Bounds on the pair-binding energy of a 12-site piece of the triangular lattice in the attractive Hubbard model

The sites, with one orbital each, lie on a triangular grid:

 1   2   3   4   5   6
   7       8   9      10
                11  12

The 16 nearest-neighbour bonds are 1–2–3–4–5–6, 8–9, 11–12, 1–7, 2–7, 3–8, 4–8, 4–9, 5–9, 6–10, 9–11 and 10–12. The Hamiltonian is H = −t Σ hᵢⱼ + U Σ nᵢ↑nᵢ↓, where hᵢⱼ = Σσ (c†ᵢσ cⱼσ + h.c.) hops along a bond. Here t = −1 and U = −3, so energies are in units of |t|.

E(N) is the lowest energy of this finite lattice model with N electrons and any spin. We bound Δ = E(14) + E(12) − 2E(13).

Bounds are rounded outwards (lower ones down, upper ones up). Differences and percentages come from the printed numbers.

The one-electron levels are −2.1579, −1.8964, −1.3969, −1.1952, −1, −0.6632, −0.3933, 0.7255, 1.0406, 1.6577, 2.1490 and 3.1301, so 13 free electrons leave an open shell, with one in the orbital at −0.3933. Site by site, the frontier orbital is (0.27, −0.37, −0.39, 0.02, −0.29, −0.08, 0.27, 0.50, 0.17, 0.32, −0.30, −0.05) at −0.3933.

energy | N = 12 | N = 13 | N = 14 | second difference
free electrons | −16.6192 | −17.0125 | −17.4058 | 0.0000
least interaction energy | −18 | −18 | −21 | −3
best determinant found (upper bounds) | −26.472 | −27.976 | −30.030 | −0.550
Lanczos vector (upper bounds) | −27.788 | −29.200 | −31.398 | −0.786

The Lanczos vectors have spins 0, 1/2 and 0. To prove Δ < 0, a lower bound on E(13) must exceed the mean of its neighbours' upper bounds, −29.593. For each N we minimize ⟨H⟩ over moments for which ⟨A†B⟩ is a positive semidefinite matrix and ⟨A†(Σnᵢ − N)⟩ = 0, averaging over the symmetry (1↔7), and verify the dual solution in interval arithmetic. For N = 13 every multiplet has a member with total Sᶻ = ½, so that is fixed too. Rung 0 draws A and B from 1, cᵢσ, nᵢ, nᵢ↑nᵢ↓, cᵢ↑cᵢ↓ and the spins Sᵢ, and each later rung adds a family, all together with adjoints, spin-rotated images and i ↔ j.

rung | added | most moments | seconds | E(12) ≥ | E(13) ≥ | E(14) ≥ | Δ ≥ | Δ ≤
0 | – | 758 | 0.4 | −34.620 | −35.013 | −38.406 | −14.626 | 10.840
1 | nᵢ↓cᵢ↑ on the 12 sites | 1092 | 0.8 | −28.885 | −30.210 | −32.067 | −2.552 | 1.234
2 | c†ⱼ↓cᵢ↑cᵢ↓ on the 16 bonds | 2833 | 14 | −28.683 | −29.984 | −31.988 | −2.271 | 0.782

No rung decides the sign of Δ, which the trial states put at −0.786. The last brackets on the three energies are 0.895, 0.784 and 0.590 wide, which makes that on Δ 3.053 wide, or 388% of the trial states' |Δ|.

Rung 2 gives these bounds when it is told less about the sector. With only the mean number fixed, it admits an equal mixture of 12 and 14 electrons, so no list of operators could prove Δ < 0.

rung 2 with | E(12) ≥ | E(13) ≥ | E(14) ≥ | Δ ≥ | Δ ≤
no condition on Sᶻ | −28.683 | −30.458 | −31.988 | −2.271 | 1.730
only ⟨Σnᵢ⟩ = N | −28.683 | −30.459 | −31.988 | −2.271 | 1.732

These are some of the last rung's uncertified moments, with the symmetry-averaged trial states' in brackets.

moment | N = 12 | N = 13 | N = 14
⟨n₁⟩ | 1.166 (1.186) | 1.241 (1.249) | 1.310 (1.318)
⟨n₂⟩ | 1.092 (1.147) | 1.141 (1.189) | 1.209 (1.289)
⟨n₃⟩ | 0.825 (0.623) | 0.943 (0.761) | 1.030 (0.939)
⟨n₄⟩ | 1.301 (1.415) | 1.353 (1.434) | 1.389 (1.444)
⟨n₅⟩ | 0.886 (0.856) | 0.980 (0.945) | 1.087 (1.042)
⟨n₆⟩ | 0.876 (0.995) | 0.952 (1.056) | 1.030 (1.037)
⟨n₈⟩ | 1.058 (0.961) | 1.223 (1.279) | 1.370 (1.427)
Σ⟨nᵢ↑nᵢ↓⟩ | 4.575 (4.337) | 4.859 (4.559) | 5.457 (5.205)

Around other electron numbers, rung 2 gives:

N | E(N) ≥ | E(N) ≤ | Δ ≥ | trial Δ | Δ ≤
9 | −22.316 | −21.138 | – | – | –
10 | −24.733 | −23.844 | −1.041 | 1.233 | 3.011
11 | −26.413 | −25.317 | −2.782 | −0.998 | 1.194
12 | −28.683 | −27.788 | −0.821 | 1.059 | 2.849
13 | −29.984 | −29.200 | −2.271 | −0.786 | 0.782
14 | −31.988 | −31.398 | 0.005 | 1.459 | 2.639
15 | −32.807 | −32.137 | −1.971 | −0.754 | 0.586
16 | −34.257 | −33.630 | −0.310 | 1.152 | 2.406
17 | −34.763 | −33.971 | – | – | –